Uncertainty principles compared for a Coulomb-plus-linear potential in three dimensions

(a) A particle in three dimensions has H = −∇² + V with V = r − 16/r (ħ²/2m = 1). E₀ is its lowest energy with angular momentum ℓ = 3. Find which inequalities for the kinetic energy T bound E₀, and how well.
(b) As in (a), with V = 9r − 16/r.

Bounds are rounded outwards (lower ones down, upper ones up). Gaps and percentages come from the rounded numbers as printed.

(a) Writing ψ = r³Yf(r), with Y a spherical harmonic, makes f a radial function in 9 dimensions, with ∇²f = f″ + 8f′/r and weight r⁸.

The radial field r^q has divergence (q + 8)r^(q − 1), so Cauchy–Schwarz gives 4T⟨r^(2q)⟩ ≥ (q + 8)²⟨r^(q − 1)⟩². The power means ⟨r^k⟩^(1/k) grow with k.

Hardy, q = −1. T ≥ (49/4)⟨1/r²⟩, so H ≥ U = r − 16/r + 49/(4r²), and
  r²(U + 19/5) = r³ + 19r²/5 − 16r + 49/4 = r(r − 3/2)² + (34/5)(r − 365/272)² + 11/2176 ≥ 0
gives E₀ ≥ −19/5 = −3.8.

Coulomb, q = 0. With s = 1/⟨1/r⟩, T ≥ 16/s², while ⟨r⟩ ≥ s and ⟨1/r⟩ = 1/s. So ⟨H⟩ ≥ F = s − 16/s + 16/s², and
  s²(F + 11/5) = s³ + 11s²/5 − 16s + 16 = (s − 5/3)²(s + 619/120) + (3/8)(s − 19/9)² ≥ 0
gives E₀ ≥ −11/5 = −2.2.

Heisenberg, q = 1. With s = √⟨r²⟩, T ≥ 81/(4s²). But ⟨r⟩ ≤ s and ⟨1/r⟩ ≥ 1/s point the wrong way for r and −16/r, so the minimum of s − 16/s + 81/(4s²), about −0.9381, is not shown to be a bound. Numerically it lies above E₀.

Sharing T. A share α holds off the attraction, as αT − 16⟨1/r⟩ ≥ −4/α by q = 0, and the rest uses q = 1/2, with s = ⟨r⟩ and T ≥ 289/(16s²). The best share is near 0.84. For α = 5/6 the rest is at least F = s + 289/(96s²), and
  s²(F − 68/25) = s³ − 68s²/25 + 289/96 = s(s − 9/5)² + (22/25)(s − 81/44)² + 743/26400 ≥ 0
gives E₀ ≥ −24/5 + 68/25 = −52/25 = −2.08.

Upper bound. The mean energy of any trial state is at least E₀. Take f = φ = √r·e^(−8r/3), so that f′/φ = 1/(2r) − 8/3. Averaging over the normalized φ², ⟨rⁿ⁺¹⟩/⟨rⁿ⟩ = 3(n + 10)/16, so ⟨1/r²⟩ = 32/81, ⟨1/r⟩ = 16/27 and ⟨r⟩ = 15/8. Then
  kinetic = ⟨64/9 − 8/(3r) + 1/(4r²)⟩ = 64/9 − 128/81 + 8/81 = 152/27
  potential = ⟨r − 16/r⟩ = 15/8 − 256/27 = −1643/216
and E₀ ≤ 152/27 − 1643/216 = −427/216 < −1.9768.

So −2.0800 ≤ E₀ ≤ −1.9768, a gap of 1.8% of the kinetic energy (5.70). Numerically (uncertified) E₀ ≈ −1.97948. On the same scale the lower bounds −3.8000, −2.2000 and −2.0800 miss it by 32%, 3.9% and 1.8%, and the upper by 0.047%.

(b) Hardy, q = −1. T ≥ (49/4)⟨1/r²⟩, so H ≥ U = 9r − 16/r + 49/(4r²), and
  r²(U − 26/5) = 9r³ − 26r²/5 − 16r + 49/4 = (r − 1)²(9r + 11) + (9/5)(r − 5/6)² ≥ 0
gives E₀ ≥ 26/5 = 5.2.

Coulomb, q = 0. With s = 1/⟨1/r⟩, T ≥ 16/s², while ⟨r⟩ ≥ s and ⟨1/r⟩ = 1/s. So ⟨H⟩ ≥ F = 9s − 16/s + 16/s², and
  s²(F − 17/2) = 9s³ − 17s²/2 − 16s + 16 = 9s(s − 7/6)² + (25/2)(s − 113/100)² + 31/800 ≥ 0
gives E₀ ≥ 17/2 = 8.5.

Heisenberg, q = 1. With s = √⟨r²⟩, T ≥ 81/(4s²). But ⟨r⟩ ≤ s and ⟨1/r⟩ ≥ 1/s point the wrong way for 9r and −16/r, so the minimum of 9s − 16/s + 81/(4s²), about 11.37, is not shown to be a bound. Numerically it lies above E₀.

Sharing T. A share α holds off the attraction, as αT − 16⟨1/r⟩ ≥ −4/α by q = 0, and the rest uses q = 1/2, with s = ⟨r⟩ and T ≥ 289/(16s²). The best share is near 0.57. For α = 3/5 the rest is at least F = 9s + 289/(40s²), and
  s²(F − 63/4) = 9s³ − 63s²/4 + 289/40 = (s − 7/6)²(9s + 21/4) + 19/240 ≥ 0
gives E₀ ≥ −20/3 + 63/4 = 109/12 > 9.083.

Upper bound. Take f = φ = r^(4/3) e^(−14r/3), so that f′/φ = 4/(3r) − 14/3. Averaging over the normalized φ², ⟨rⁿ⁺¹⟩/⟨rⁿ⟩ = (3n + 35)/28, so ⟨1/r²⟩ = 49/58, ⟨1/r⟩ = 7/8 and ⟨r⟩ = 5/4. Then
  kinetic = ⟨196/9 − 112/(9r) + 16/(9r²)⟩ = 196/9 − 98/9 + 392/261 = 1078/87
  potential = ⟨9r − 16/r⟩ = 45/4 − 14 = −11/4
and E₀ ≤ 1078/87 − 11/4 = 3355/348 < 9.641.

So 9.083 ≤ E₀ ≤ 9.641, a gap of 4.4% of the kinetic energy (12.6). Numerically (uncertified) E₀ ≈ 9.6181. On the same scale the lower bounds 5.200, 8.500 and 9.083 miss it by 35%, 8.9% and 4.2%, and the upper by 0.18%.